Sums of squares for a spin-½ chain with XXZ and XZ terms

Each site n ∈ ℤ has a spin ½, with Pauli matrices Xₙ, Yₙ, Zₙ, and

H = Σₙ [XₙXₙ₊₁Zₙ₊₂ + XₙZₙ₊₁].

Bound the ground-state energy per site, e, by writing H as a constant plus squares.

Bounds are rounded outwards (lower ones down, upper ones up), but values after ≈ are rounded to the nearest. Gaps come from the printed numbers.

Term by term, e ≥ −2. Anticommuting terms do better, with a term shared among its translates where that helps: (0.5X₁X₂Z₃ + X₁Z₂ + 0.5X₂X₃Z₄)² = 1.5, so e ≥ −√1.5 ≥ −1.225.

A square A†A has a nonnegative mean, and a Pauli string's lies in [−1, 1]. Write ≃ for equality once summed over translates.
A = 3 + 2X₁Z₂ + X₂Z₃ + X₁X₂Z₃ + 2X₂X₃Z₄ has A†A = 19 + 2X₁ + 12X₁Z₂ + 6X₂Z₃ + 6X₁X₂Z₃ + 12X₂X₃Z₄ ≃ 19 + 2X₁ + 18X₁Z₂ + 18X₁X₂Z₃.
The summand of H is then ≃ (1/18) A†A − 19/18 − (1/9) X₁, so e ≥ −19/18 − 1/9 = −7/6 ≈ −1.1667.

A better choice:
B = 12 − 2X₃ + Z₃ + 5X₂Z₃ + 5X₃Z₄ + 3X₁X₂Z₃ + X₂X₃Z₄ + 5X₃X₄Z₅ has B†B = 234 + 30X₁ + 20X₂ − 48X₃ + 24Z₃ − 20Z₄ + 6X₁X₂ + 120X₂Z₃ + 120X₃Z₄ − 20X₄Z₅ − 4X₂Z₄ + 72X₁X₂Z₃ + 24X₂X₃Z₄ + 120X₃X₄Z₅ ≃ 234 + 2X₁ + 4Z₁ + 6X₁X₂ + 220X₁Z₂ − 4X₁Z₃ + 216X₁X₂Z₃.
C = 1 + X₂ − X₃ + X₃Z₄ + X₁X₂Z₃ has C†C = 5 + 2X₂ − 2X₃ − 2Z₄ − 2X₂X₃ + 2X₃Z₄ + 2X₁Z₃ + 2X₁X₂Z₃ + 2X₂X₃Z₄ ≃ 5 − 2Z₁ − 2X₁X₂ + 2X₁Z₂ + 2X₁Z₃ + 4X₁X₂Z₃.
The summand of H is then ≃ (1/224) B†B + (1/112) C†C − 61/56 − (1/112) X₁ − (1/112) X₁X₂, so e ≥ −61/56 − 1/112 − 1/112 = −31/28 ≈ −1.1071.

Matrix-product states of bond dimension χ give e ≤ −1.005 (χ = 2), −1.0157 (χ = 4) and −1.0162 (χ = 8 to 32). From its unrounded means, the best has ⟨B†B⟩ = 15.396 and ⟨C†C⟩ = 1.56. With their weights these contribute 0.0687 + 0.0139 = 0.0826 to its excess of about 0.0909 over −31/28, and the leftover strings the rest. The best product state found has −0.8696, which puts the correlation energy at about 0.1466. Gaps to −1.0162 below are fractions of that.

A semidefinite program finds the best squares built from all strings, of limited length, in a window of sites, with leftover terms of H bounded by their size:

most factors | most sites spanned | window | strings | e ≥ | gap | time
1 | 1 | 4 | 13 | −2 | 671% | 0.01 s
1 | 1 | 12 | 37 | −2 | 671% | 0.01 s
2 | 2 | 4 | 40 | −1.109 | 63% | 0.02 s
2 | 2 | 10 | 112 | −1.085 | 47% | 0.3 s
2 | 3 | 6 | 100 | −1.036 | 14% | 0.2 s
3 | 3 | 4 | 112 | −1.052 | 24% | 0.1 s
3 | 3 | 6 | 208 | −1.0255 | 6.3% | 2 s
2 | 3 | 10 | 184 | −1.032 | 11% | 2 s

So −1.0255 ≤ e ≤ −1.0162. The lower bound comes from the row (3, 3, 6), by a separate certificate that is not printed. The row (2, 3, 6) falls from −1.036 to −1.062 when the squares may not use Xₙ anywhere, −1.059 without XₙZₙ₊₂, −1.058 without XₙZₙ₊₁, −1.055 without Zₙ, −1.046 without XₙYₙ₊₁, −1.045 without XₙXₙ₊₁, −1.041 without YₙZₙ₊₁ and −1.040 without ZₙZₙ₊₁. Other strings, which it uses no more than these, were not tested.

uncertified mean | best row's optimum | trial state
XₙXₙ₊₁Zₙ₊₂ | −0.474 | −0.447
XₙZₙ₊₁ | −0.551 | −0.569
Xₙ | 0.671 | 0.679
Zₙ | −0.446 | −0.478
XₙXₙ₊₁ | 0.380 | 0.396
XₙZₙ₊₂ | −0.359 | −0.341